Density-matrix conditions for the anion of triafulvalene in the Hubbard model

The neutral parent is C₆H₄, with the SMILES C1=CC1=C1C=C1. Its six carbons, numbered in that order, have one π orbital each, and the seven bonds are 1–2–3–4–5–6, 1–3 and 4–6. The Hamiltonian is H = −t Σ hᵢⱼ + U Σ nᵢ↑nᵢ↓, where hᵢⱼ = Σσ (c†ᵢσ cⱼσ + h.c.) hops along a bond. Here t = 1 and U = 1, so energies are in units of t.

We bound E₀, the lowest energy of this finite lattice model with seven π electrons and any spin, by minimizing ⟨H⟩ under conditions that every two-electron density matrix obeys. The dual solutions are verified in interval arithmetic.

Bounds are rounded outwards (lower ones down, upper ones up). Gaps, gains and their percentages come from the printed numbers.

The Hückel levels are −2.414, −1.732, 0.414, 1 (twice) and 1.732, so seven free electrons leave an open shell, with one in the two orbitals at 1. The best determinant found gives E₀ ≤ −4.4928 and a Lanczos vector of spin 1/2 over 300 determinants gives E₀ ≤ −4.5922, a correlation energy of 0.0994.

Averaged over spin rotations and the eight permutations of the atoms that preserve H, the one- and two-electron density matrices have 85 distinct entries, which fix ⟨H⟩ and are tied by ⟨Σnᵢ⟩ = 7 and ⟨c†c(Σnᵢ − 7)⟩ = 0. Condition D asks for ⟨A†A⟩ ≥ 0 for every combination A of products cc, which gives blocks of 21 singlet and 15 triplet pairs. Alone, it lets all 21 electron pairs take the ground state of two electrons with the one-body terms divided by 6. That energy is at least −0.7297 for a singlet and −0.6911 for a triplet, so E₀ ≥ 21×(−0.7297) = −15.3237. This puts 6.05 electrons in one orbital.

Q does the same for c†c†, and G for c†c less a constant, with 36 charge and 36 spin operators. T1 and T2 ask for ⟨A†A + AA†⟩ ≥ 0 with A made of ccc or of c†cc, in which three-electron terms cancel; T2 has 216 spin-½ and 90 spin-3/2 operators. Symmetry splits the blocks further.

conditions | largest block | seconds | E₀ ≥ | gap/correlation energy
DQ | 8 | 0.1 | −4.783 | 192%
DG | 10 | 0.2 | −4.727 | 136%
DQG | 10 | 0.2 | −4.6436 | 52%
DQG + T1 | 18 | 0.3 | −4.6257 | 34%
DQG + T2 terms within a bond | 14 | 0.2 | −4.6436 | 52%
DQG + T2 terms on any two atoms | 26 | 0.3 | −4.6398 | 48%
DQG + T1 + T2 | 56 | 1.3 | −4.6028 | 11%
DQG at Sᶻ = ½, without the spin average | 20 | 0.6 | −4.6162 | 24%

The optima found violate the missing conditions by these lowest eigenvalues, for A with a unit vector of coefficients over distinct products of spin orbitals.

optimum | Q (singlet, triplet) | G (charge, spin) | T1 (spin ½, 3/2) | T2 (spin ½, 3/2)
D | −2.5, −2.5 | −5.2, −15 | −2.5, −2.5 | −15, −15
DQ | imposed | −0.037, −0.053 | −0.035, −0.027 | −0.089, −0.070
DG | −0.034, −0.014 | imposed | −0.026, −0.015 | −0.042, −0.021
DQG | imposed | imposed | −0.024, −0.0060 | −0.021, −0.013
DQG + T1 | imposed | imposed | imposed | −0.0050, −0.0048

A most violated T2 operator at the DQG optimum has 1%, 61% and 38% of its weight on one, two and three atoms. Of the 0.0408 that T1 and T2 gain together, T1 alone brings 44% and T2 within bonds 0%. Taking one block out of DQG lowers its unrounded bound by 0.091 for D's singlets, 0.040 for G's spin block, 0.031 for Q's singlets, 0.009 for Q's triplets and 0.004 for G's charge block, and by under 0.001 for D's triplets. Some of the uncertified optimal moments compare with the symmetry-averaged trial state's as follows.

moment | DQ | DQG | all five | trial state
⟨n₁⟩ | 1.144 | 1.148 | 1.147 | 1.147
⟨n₃⟩ | 1.212 | 1.204 | 1.206 | 1.206
⟨n₁↑n₁↓⟩ | 0.224 | 0.256 | 0.272 | 0.276
⟨n₃↑n₃↓⟩ | 0.291 | 0.319 | 0.328 | 0.330
⟨h₁₂⟩ | 1.246 | 1.215 | 1.244 | 1.254
⟨h₁₃⟩ | 0.562 | 0.591 | 0.581 | 0.577
⟨h₃₄⟩ | 1.520 | 1.512 | 1.531 | 1.542
⟨S₁·S₂⟩ | −0.264 | −0.173 | −0.170 | −0.171
⟨S₁·S₃⟩ | −0.039 | −0.029 | −0.026 | −0.025
⟨S₃·S₄⟩ | −0.376 | −0.278 | −0.279 | −0.279
natural occupation 3 | 1.946 | 1.910 | 1.937 | 1.949
natural occupation 4 | 0.521 | 0.540 | 0.525 | 0.520
natural occupation 5 | 0.521 | 0.540 | 0.525 | 0.520

As U varies, the first three rungs give these lower bounds.

U | best determinant | trial spin | E₀ ≤ | DQ | DG | DQG | last gap/correlation energy
−4 | −15.412 | 1/2 | −16.069 | −45.194 | −17.543 | −17.325 | 191%
1 | −4.4928 | 1/2 | −4.5922 | −4.783 | −4.727 | −4.6436 | 52%
2 | −2.647 | 1/2 | −2.926 | −3.415 | −3.318 | −3.112 | 67%
4 | 0.379 | 3/2 | −0.069 | −1.032 | −1.066 | −0.541 | 105%
8 | 5.218 | 3/2 | 4.625 | 3.269 | 2.434 | 3.935 | 116%
16 | 13.544 | 3/2 | 13.086 | 11.457 | 8.040 | 12.254 | 182%